Model of an ion on sidebands of two modes with a cross-Kerr term: lowest level of a sector

A doublet (σz = ±1, σ₊ = σ₋† = |↑⟩⟨↓|) couples to untruncated oscillators a and b. In units of a's quantum,
H = a†a + 0.75b†b + 0.5σz + 0.1a†a b†b + 0.6(a²σ₊ + a†²σ₋) + 0.2(b†σ₊ + bσ₋).
Enclose the lowest energy E among the states that H connects to |0,0,↑⟩ (no quanta in a, none in b).

Bounds are rounded outwards (lower ones down, upper ones up). Gaps, misses and percentage errors come from the printed numbers.

bσ₋ annihilates |0,0,↑⟩, and a†²σ₋ and b†σ₊ alternately generate |0,0,↑⟩, |2,0,↓⟩, |2,1,↑⟩, |4,1,↓⟩, |4,2,↑⟩, …. In this chain d(n) = ⟨n|H|n⟩ and β(n) = ⟨n−1|H|n⟩², counting sites from 0.
|2j,j,↑⟩: d(2j) = 2j + 0.75j + 0.5 + 0.1j(2j) = 0.2j² + 2.75j + 0.5, β(2j) = 0.04j.
|2j+2,j,↓⟩: d(2j+1) = (2j+2) + 0.75j − 0.5 + 0.1j(2j+2) = 0.2j² + 2.95j + 1.5, β(2j+1) = 0.36(2j+2)(2j+1).
Thus d = 0.5, 1.5, 3.45, 4.65, 6.8, 8.2, 10.55, 12.15, … and β = 0, 0.72, 0.04, 4.32, 0.08, 10.8, 0.12, 20.16, ….

For any weight q > 0, a link can lower the energy by at most qψ(n)² + (β/q)ψ(n−1)², by a completed square. So H ≥ diag R, with R(n) = d(n) − q(n) − β(n+1)/q(n+1) and q(0) = 0. The weights q(2j) = 2j and q(2j+1) = 0.75(2j+2) give
R(2j) = 0.2j² + 2.75j + 0.5 − 2j − 0.48(2j+1) = 0.2j² − 0.21j + 0.02,
R(2j+1) = 0.2j² + 2.95j + 1.5 − 0.75(2j+2) − 0.02 = 0.2j² + 1.45j − 0.02.
So R = 0.02, −0.02, 0.01, 1.63, 0.4, … and E ≥ R(1) = −0.02.

Now keep sites 0 to 3 exact. For the tail, q(2j) = j and q(2j+1) = 2j+2 give
R(2j) = 0.2j² + 2.75j + 0.5 − j − 0.36(2j+1) = 0.2j² + 1.03j + 0.14,
R(2j+1) = 0.2j² + 2.95j + 1.5 − (2j+2) − 0.04 = 0.2j² + 0.95j − 0.54.
Beyond site 3, R(n) ≥ R(5) = 2.16 ≥ x = 0.01, so there the pivots of H − x, eliminated inwards by p(n) = d(n) − x − β(n+1)/p(n+1), are at least q(n). From q(4) = 2, rounding down:
p(3): 4.64 − 0.08/2 → 4.6
p(2): 3.44 − 4.32/4.6 → 2.5
p(1): 1.49 − 0.04/2.5 → 1.474
p(0): 0.49 − 0.72/1.474 → 0.001
All are positive, so E ≥ 0.01. The state ψ = (50, −29, 2, −1) has Σψ² = 3346 and Σdψ² = 1250 + 1261.5 + 13.8 + 4.65 = 2529.95, and the links subtract 2(1450√0.72 + 58√0.04 + 2√4.32) ≥ 2492.2, so ⟨H⟩ ≤ (2529.95 − 2492.2)/3346 ≤ 0.012.

The coupling lowers the level by S = d(0) − E ≈ 0.489. Each row is a separate certificate, whose pivots keep more digits than the worked ones.
last site kept | lower (pivots) | upper (chain cut there) | gap/S | time
1 | 0.0051 | 0.0152 | 0.021 | 3 ms
2 | 0.0109 | 0.0123 | 0.0029 | 3 ms
3 | 0.011150 | 0.011164 | 2.9e-5 | 3 ms
4 | 0.0111583 | 0.0111597 | 2.9e-6 | 4 ms
5 | 0.0111587508 | 0.0111587565 | 1.2e-8 | 4 ms

The bound −0.02 misses by 6.4% of S, of which 98.1% is ⟨R⟩ − R(1) and 1.9% the dropped squares. Uncertified, ⟨a†a⟩ ≈ 0.502, ⟨b†b⟩ ≈ 0.00191 and ⟨σz⟩ ≈ 0.502.

Second-order perturbation theory about site 0 gives 0.5 − 0.72/1 ≈ −0.220, which is too low by 47% of S. Fourth order adds (0.72/1²)(0.72/1 − 0.04/2.95) ≈ 0.509, and the sum, 0.289, is too high by 57% of S.

With the couplings scaled by λ, new round weights, and the miss and S taken from each row's upper bound:
λ | bound from the least R | E | its miss/S
0.25 | 0.45500 | [0.45682, 0.45683] | 4.2%
0.5 | 0.3200 | [0.3438, 0.3439] | 15%
1.5 | −0.4000 | [−0.3829, −0.3828] | 1.9%
2 | −1.100 | [−0.826, −0.825] | 21%
3 | −3.500 | [−3.049, −3.048] | 13%